A rank-one comparison for the transverse-field Ising model on a graph of six sites and nine bonds

Each site has a spin ½ with Pauli matrices X, Y, Z, and a string is a product of these. Enclose the lowest eigenvalue E₀ of
  (a) H = Z₁Z₂ + 2Z₁Z₃ + Z₁Z₄ + 2Z₂Z₄ + Z₂Z₅ + 2Z₃Z₅ + 2Z₃Z₆ + 2Z₄Z₅ + 2Z₅Z₆ − 2X₁ − 2X₂ − 2X₃ − 2X₄ − 2X₅ − 3X₆
  (b) H = 2Z₁Z₂ + Z₁Z₃ + 2Z₁Z₄ + Z₂Z₄ + Z₂Z₅ + Z₃Z₅ + Z₃Z₆ + Z₄Z₅ + 2Z₅Z₆ − 4X₁ − 5X₂ − 4X₃ − 5X₄ − 4X₅ − 4X₆
  (c) H = 2Z₁Z₂ + Z₁Z₃ + 2Z₁Z₄ + 2Z₂Z₄ + Z₂Z₅ + 2Z₃Z₅ + 2Z₃Z₆ + Z₄Z₅ + 2Z₅Z₆ − 4X₁ − 4X₂ − 4X₃ − 4X₄ − 5X₅ − 4X₆

Bounds, including intermediate ones, are rounded outwards (lower ones down, upper ones up). Percentages come from the rounded numbers as printed.

(a) Write H = T + V, with T the field. Flipping all spins changes neither. In the Z basis and in binary order from all up, with the first spin kept up, V = 15, 7, 1, 1, 5, −3, −1, −1, 3, 3, −3, 5, −7, −7, −5, 3, 7, −1, −3, −3, 5, −3, 3, 3, −5, −5, −7, 1, −7, −7, −1, 7. Adding the two minima gives E₀ ≥ −13 − 7 = −20.

By Perron–Frobenius the ground state is even under that flip, and an even excitation of T's ground state φ reverses at least two X's. In the even sector, T's lowest level is −13 and its next is Δ = 2(2 + 2) = 8 higher, so there T ≥ −5 − 8|φ⟩⟨φ|. With D = V + 10.65, this gives H + 15.65 ≥ D − Δ|φ⟩⟨φ|. As D is positive, the right side is nonnegative just when ⟨φ|D⁻¹|φ⟩ ≤ 1/Δ, and φ weights all configurations equally. Counting equal values of V together, 32⟨φ|D⁻¹|φ⟩ is
  5/3.65 + 3/5.65 + 5/7.65 + 4/9.65 + 3/11.65 + 5/13.65 + 3/15.65 + 3/17.65 + 1/25.65 ≤ 3.9935 ≤ 32/8,
which proves E₀ ≥ −15.65.

For an upper bound, start from the state with X₁ = X₂ = X₃ = X₄ = X₅ = X₆ = 1. With c = cos θ and s = sin θ, U = exp(iθG/2) has U†PU = cP + i·sPG if P anticommutes with G. Apply U in turn for
  G = Z₄Y₅, c₁ = 15/17, s₁ = −8/17
  G = Y₃Z₅, c₂ = 15/17, s₂ = −8/17
  G = Y₁Z₃, c₃ = 15/17, s₃ = −8/17
  G = Z₂Y₄, c₄ = 12/13, s₄ = −5/13
Only products of the fixed strings have nonzero means in the starting state, so ⟨Z₁Z₂⟩ = ⟨Z₂Z₅⟩ = ⟨Z₃Z₆⟩ = ⟨Z₅Z₆⟩ = 0, ⟨Z₁Z₃⟩ = s₃ = −8/17, ⟨Z₁Z₄⟩ = s₁s₂s₃c₄ = −6144/63869, ⟨Z₂Z₄⟩ = c₁s₄ = −75/221, ⟨Z₃Z₅⟩ = s₂ = −8/17, ⟨Z₄Z₅⟩ = s₁c₄ = −96/221, ⟨X₁⟩ = c₃ = 15/17, ⟨X₂⟩ = c₄ = 12/13, ⟨X₃⟩ = c₂c₃ = 225/289, ⟨X₄⟩ = c₁c₄ = 180/221, ⟨X₅⟩ = c₁c₂ = 225/289, ⟨X₆⟩ = 1. This gives ⟨H⟩ = 2·(−8/17) − 6144/63869 + 2·(−75/221) + 2·(−8/17) + 2·(−96/221) − 2·(15/17) − 2·(12/13) − 2·(225/289) − 2·(180/221) − 2·(225/289) − 3 ≤ −14.8800.

Hence −15.65 ≤ E₀ ≤ −14.8800, a gap of 41% of the trial energy's depth below the lowest level of the field alone (at −13). Numerically (uncertified) E₀ ≈ −15.4613, so the upper bound has 75% of the slack.

(b) Now V = 12, 6, 2, 4, 4, −2, −2, 0, 6, 4, 0, 6, −2, −4, −4, 2, 4, −2, −2, 0, 0, −6, −2, 0, −2, −4, −4, 2, −6, −8, −4, 2. Adding the two minima gives E₀ ≥ −26 − 8 = −34.

In the even sector, T's lowest level is −26 and its next is Δ = 2(4 + 4) = 16 higher, so there T ≥ −10 − 16|φ⟩⟨φ|. With D = V + 17.04, this gives H + 27.04 ≥ D − Δ|φ⟩⟨φ|. Then 32⟨φ|D⁻¹|φ⟩ is
  1/9.04 + 2/11.04 + 5/13.04 + 7/15.04 + 5/17.04 + 4/19.04 + 4/21.04 + 3/23.04 + 1/29.04 ≤ 1.9990 ≤ 32/16,
which proves E₀ ≥ −27.04.

For an upper bound, take these blocks side by side (unnormalized, with Z = 1 on ↑):
  4|↑↑↑⟩ + 5|↑↑↓⟩ + 5|↑↓↑⟩ + 6|↑↓↓⟩ + 6|↓↑↑⟩ + 5|↓↑↓⟩ + 5|↓↓↑⟩ + 4|↓↓↓⟩ on sites 1, 2 and 4, with ⟨X₁⟩ = 49/51, ⟨Z₁⟩ = ⟨Z₂⟩ = ⟨Z₄⟩ = 0, ⟨X₂⟩ = ⟨X₄⟩ = 50/51, ⟨Z₁Z₂⟩ = ⟨Z₁Z₄⟩ = −10/51, ⟨Z₂Z₄⟩ = 1/51
  4|↑↑↑⟩ + 6|↑↑↓⟩ + 6|↑↓↑⟩ + 5|↑↓↓⟩ + 5|↓↑↑⟩ + 6|↓↑↓⟩ + 6|↓↓↑⟩ + 4|↓↓↓⟩ on sites 3, 5 and 6, with ⟨X₃⟩ = 112/113, ⟨Z₃⟩ = ⟨Z₅⟩ = 0, ⟨X₅⟩ = ⟨X₆⟩ = 108/113, ⟨Z₃Z₅⟩ = ⟨Z₃Z₆⟩ = −9/113, ⟨Z₅Z₆⟩ = −31/113
A term's mean is the product of its parts' means in the blocks. This gives ⟨H⟩ = 2·(−10/51) + 2·(−10/51) + 1/51 − 9/113 − 9/113 + 2·(−31/113) − 4·(49/51) − 5·(50/51) − 4·(112/113) − 5·(50/51) − 4·(108/113) − 4·(108/113) ≤ −26.7303.

Hence −27.04 ≤ E₀ ≤ −26.7303, a gap of 42% of the trial energy's depth below the lowest level of the field alone (at −26). Numerically E₀ ≈ −26.9446, so the upper bound has 69% of the slack.

(c) Now V = 15, 7, 3, 3, 5, −3, −3, −3, 5, 5, 1, 9, −5, −5, −5, 3, 5, −3, −3, −3, 3, −5, −1, −1, −5, −5, −5, 3, −7, −7, −3, 5. Adding the two minima gives E₀ ≥ −25 − 7 = −32.

In the even sector, T's lowest level is −25 and its next is Δ = 2(4 + 4) = 16 higher, so there T ≥ −9 − 16|φ⟩⟨φ|. With D = V + 17.38, this gives H + 26.38 ≥ D − Δ|φ⟩⟨φ|. Then 32⟨φ|D⁻¹|φ⟩ is
  2/10.38 + 7/12.38 + 7/14.38 + 2/16.38 + 1/18.38 + 5/20.38 + 5/22.38 + 1/24.38 + 1/26.38 + 1/32.38 ≤ 2.0000 ≤ 32/16,
which proves E₀ ≥ −26.38.

For an upper bound, take these blocks side by side:
  2|↑↑↑⟩ + 3|↑↑↓⟩ + 3|↑↓↑⟩ + 3|↑↓↓⟩ + 3|↓↑↑⟩ + 3|↓↑↓⟩ + 3|↓↓↑⟩ + 2|↓↓↓⟩ on sites 1, 2 and 4, with ⟨X₁⟩ = ⟨X₂⟩ = ⟨X₄⟩ = 30/31, ⟨Z₁⟩ = ⟨Z₂⟩ = ⟨Z₄⟩ = 0, ⟨Z₁Z₂⟩ = ⟨Z₁Z₄⟩ = ⟨Z₂Z₄⟩ = −5/31
  2|↑↑↑⟩ + 3|↑↑↓⟩ + 3|↑↓↑⟩ + 3|↑↓↓⟩ + 3|↓↑↑⟩ + 3|↓↑↓⟩ + 3|↓↓↑⟩ + 2|↓↓↓⟩ on sites 3, 5 and 6, with ⟨X₃⟩ = ⟨X₅⟩ = ⟨X₆⟩ = 30/31, ⟨Z₃⟩ = ⟨Z₅⟩ = 0, ⟨Z₃Z₅⟩ = ⟨Z₃Z₆⟩ = ⟨Z₅Z₆⟩ = −5/31
This gives ⟨H⟩ = 2·(−5/31) + 2·(−5/31) + 2·(−5/31) + 2·(−5/31) + 2·(−5/31) + 2·(−5/31) − 4·(30/31) − 4·(30/31) − 4·(30/31) − 4·(30/31) − 5·(30/31) − 4·(30/31) = −810/31 ≤ −26.1290.

Hence −26.38 ≤ E₀ ≤ −26.1290, a gap of 22% of the trial energy's depth below the lowest level of the field alone (at −25). Numerically E₀ ≈ −26.3049, so the upper bound has 70% of the slack.